Extinction rate of a population with one-way infection

Each site of an infinite chain is empty (0) or holds a particle (1). Strings of adjacent sites change as follows:
1 → 0 at rate 1
10 → 11 at rate 1
Bound the gap α above the empty state: the supremum of the rates at which the mean particle number decays exponentially from every finite start.

Bounds are rounded outwards (lower ones down, upper ones up). The percentage width comes from the printed bounds.

Let [w] count the occurrences of a pattern w, with * for any site, and let a prime denote the expected rate of change. Empty sites can be eliminated, as in [10] = [1] − [11]. Then
[1]′ = −[11]
[11]′ = [1] − 3[11] + [1*1] − [111]
[1*1]′ = [11] − 2[1*1] − [111] + [1**1] − [11*1]
[111]′ = [11] + [1*1] − 5[111] + [1*11] − [1111]

Lower bounds. These equations need not close. It is enough to find a combination F, at least a multiple of the particle number, with F′ ≤ −γF in every finite configuration; then α ≥ γ.
- F = [1] has F′ = −[11]. On the configurations 1, 11, 101, 111, 1001, 1011, 1101, 1111, −F′/F is 0, 0.50, 0, 0.67, 0, 0.33, 0.33, 0.75. In general −F′ = [11] ≥ 0, which does not show decay.
- F = 50[1] − 19[11] = 31[1] + 19[01] has F′ = −19[1] + 7[11] − 19[1*1] + 19[111]. On the configurations 1, 11, 101, 111, 1001, 1011, 1101, 1111, −F′/F is 0.38, 0.38, 0.57, 0.38, 0.38, 0.53, 0.53, 0.38. In general −F′ − 0.38F = 0.22[11] + 19[101] ≥ 0, so α ≥ 0.38.
- F = 30[1] − 12[11] − 5[1*1] + 4[111] = 17[1] + 8[01] + 5[001] + [011] has F′ = −12[1] + 5[11] + 2[1*1] − 3[111] − 5[1**1] + 4[1*11] + 5[11*1] − 4[1111]. On the configurations 1, 11, 101, 111, 1001, 1011, 1101, 1111, −F′/F is 0.40, 0.40, 0.40, 0.42, 0.48, 0.41, 0.40, 0.43. In general −F′ − 0.39F = 0.14[1] + 0.11[101] + 1.23[111] + 0.16[0010] + 5[1001] + 0.84[1011] ≥ 0, so α ≥ 0.39.

Upper bounds. Ending the process once its particles span more than 3 sites only speeds the decay. The shapes 1, 11, 101, 111 then have the generator G = [[−2,1,0,0], [2,−3,0,1], [2,0,−4,1], [0,2,1,−4]]. The vector f = (12, 16, 11, 13) has −Gf = (8, 11, 7, 9) ≤ 0.693f, so α ≤ 0.693. Widths 2, 4, 6, 9, 12 with f optimized give 1.00, 0.543, 0.446, 0.4150, 0.41005 (the last in 4 s).

An F with F′ ≥ −γF likewise gives α ≤ γ. Linear programs over the patterns up to each length, verified in integers, give:
length | α ≥ | α ≤ | seconds
1 | none | 1.00 | 0.2
2 | 0.381 | 0.586 | 0.2
3 | 0.4038 | 0.486 | 0.2
4 | 0.4078 | 0.447 | 0.2
5 | 0.4088 | 0.428 | 0.3
6 | 0.40906 | 0.4190 | 0.4
8 | 0.40914 | 0.4119 | 5

So 0.40914 ≤ α ≤ 0.41005, a width of 0.22% of the upper bound. Of the lengths tried, 2 is the first to prove exponential extinction.